Cutting a ring of 7 sites with bonds to first and second neighbours into fragments: lower bounds in the attractive Hubbard model

The seven sites have one orbital each, and the 14 bonds are 1–2–…–7, 1–3, 1–6, 1–7, 2–4, 2–7, 3–5, 4–6 and 5–7. The Hamiltonian is H = −t Σ hᵢⱼ + U Σ nᵢ↑nᵢ↓, where hᵢⱼ = Σσ (c†ᵢσ cⱼσ + h.c.) hops along a bond. Here t = 1 and U = −2, so energies are in units of t.

We bound E₀, the lowest energy of this finite lattice model with seven electrons, using interacting pieces of at most six sites.

Bounds are rounded outwards (lower ones down, upper ones up, after a tiny safety margin that can shift even round values). Gaps and percentages come from the printed numbers.

From above, the best determinant found gives −14.095 and a Lanczos vector of spin 1/2 over 1225 determinants gives E₀ ≤ −14.443, with a hopping energy of −10.3. For a lower bound, put xᵢ = nᵢ − 1 and qᵢ = xᵢ²/2. Since Σxᵢ = 0, the on-site terms equal −2Σqᵢ, and any multiple μΣxᵢ can be subtracted. If H is cut into pieces, E₀ is at least the sum of their lowest eigenvalues, each taken over all electron numbers N and spins S (Anderson's bound).

Start with the triangles and squares. Each term is shared equally among those of the 14 pieces that contain it. Here μ = 0. Like pieces share a row.

piece | how many | N, S | energy ≥
−(1/3)(h₁₂ + h₂₃) − (1/4)h₁₃ − (2/7)(q₁ + q₂ + q₃) | 7 | 2, 0 | −1.475
−(1/3)h₁₂ − (1/4)(h₁₆ + h₂₄ + h₄₆) − (2/7)(q₁ + q₂ + q₄ + q₆) | 7 | 4, 0 | −1.509

So E₀ ≥ −7×1.475 − 7×1.509 = −20.888. The pieces' ground states disagree: ⟨h₁₃⟩ is 0.25 in {1, 3, 4, 6} but 1.63 in {1, 3, 5, 6} (the symmetry-averaged trial state has 0.49), and ⟨q₁⟩ is 0.290 in {1, 2, 7} but 0.354 in {1, 3, 5, 6} (the trial state has 0.296). Moving a little of a term to the piece where it contributes the higher energy raises the sum.

The next table tunes the shares, then adds a free-electron piece that spans the whole graph (its minimum is −Σ|one-electron levels|), and then lets overlapping pieces trade terms Sᵢ·Sⱼ, xᵢxⱼ and longer hops that cancel in the sum. Each entry has its own tuned μ.

pieces | how many | sites in each | equal | tuned | free piece | trades | gap/hopping energy | seconds
bonds | 14 | 2 | −31.72 | −31.72 | −17.16 | −17.16 | 26% | 0.1
stars (a site and its neighbours) | 7 | 5 | −17.55 | −16.80 | −15.54 | −15.43 | 9.6% | 0.5
connected triples | 28 | 3 | −23.72 | −19.60 | −16.29 | −16.29 | 18% | 0.4
triangles and squares | 14 | 3–4 | −20.73 | −18.78 | −16.29 | −16.26 | 18% | 0.4
connected sets of four | 35 | 4 | −20.68 | −17.47 | −15.87 | −15.68 | 12% | 1
fused triangles and squares (joined in pairs where they share a bond) | 7 | 6 | −16.36 | −15.37 | −15.24 | −15.05 | 5.9% | 4.3

For the fused triangles and squares, the three steps remove 52%, 7% and 10% of the equal shares' gap.

Here is a whole certificate on the fused triangles and squares, with the shares from the column “trades” rounded. Here μ = 0.37. Copies are images under the symmetries of H. A piece's slack is its mean in the symmetry-averaged trial state less its bound.

piece | copies | N, S | energy ≥ | slack
−0.11(h₁₂ + h₅₆) − 0.19(h₁₃ + h₂₄ + h₃₅ + h₄₆) + 0.07(h₁₄ + h₃₆) + 0.03(h₁₅ + h₂₆) − 0.14h₁₆ − 0.16(h₂₃ + h₄₅) − 0.1h₂₅ − 0.36h₃₄ − 0.1(q₁ + q₆) − 0.08(q₂ + q₅) − 0.82(q₃ + q₄) + 0.08(x₁ + x₆) − 0.09(x₂ + x₅) − 0.13(x₃ + x₄) − 0.01(x₁x₂ + x₁x₅ + x₂x₆ + x₅x₆) − 0.02(x₁x₃ + x₄x₆) + 0.01(x₁x₄ + x₂x₃ + x₂x₄ + x₃x₅ + x₃x₆ + x₄x₅) + 0.02x₁x₆ − 0.06(S₁·S₂ + S₁·S₄ + S₃·S₆ + S₅·S₆) − 0.02(S₁·S₅ + S₂·S₆) − 0.24S₁·S₆ − 0.05(S₂·S₃ + S₄·S₅) + 0.12(S₂·S₄ + S₃·S₅) + 0.16S₂·S₅ + 0.22S₃·S₄ | 7 | 8, 0 | −2.059 | 0.094
−0.1(h₁₂ + h₁₃ + h₁₄ + h₁₅ + h₁₆ + h₁₇ + h₂₃ + h₂₄ + h₂₅ + h₂₆ + h₂₇ + h₃₄ + h₃₅ + h₃₆ + h₃₇ + h₄₅ + h₄₆ + h₄₇ + h₅₆ + h₅₇ + h₆₇) − 0.09(x₁ + x₂ + x₃ + x₄ + x₅ + x₆ + x₇) | 1 | free | −0.751 | 0.063

So E₀ ≥ −7×2.059 − 0.751 = −15.164. The slacks of all copies add up to 0.721, which is this certificate's gap, and 91% of that lies in the piece on {1, 2, 3, 4, 5, 6} and its images. The best entry in the table of all the cuts gives −15.05 ≤ E₀ ≤ −14.443.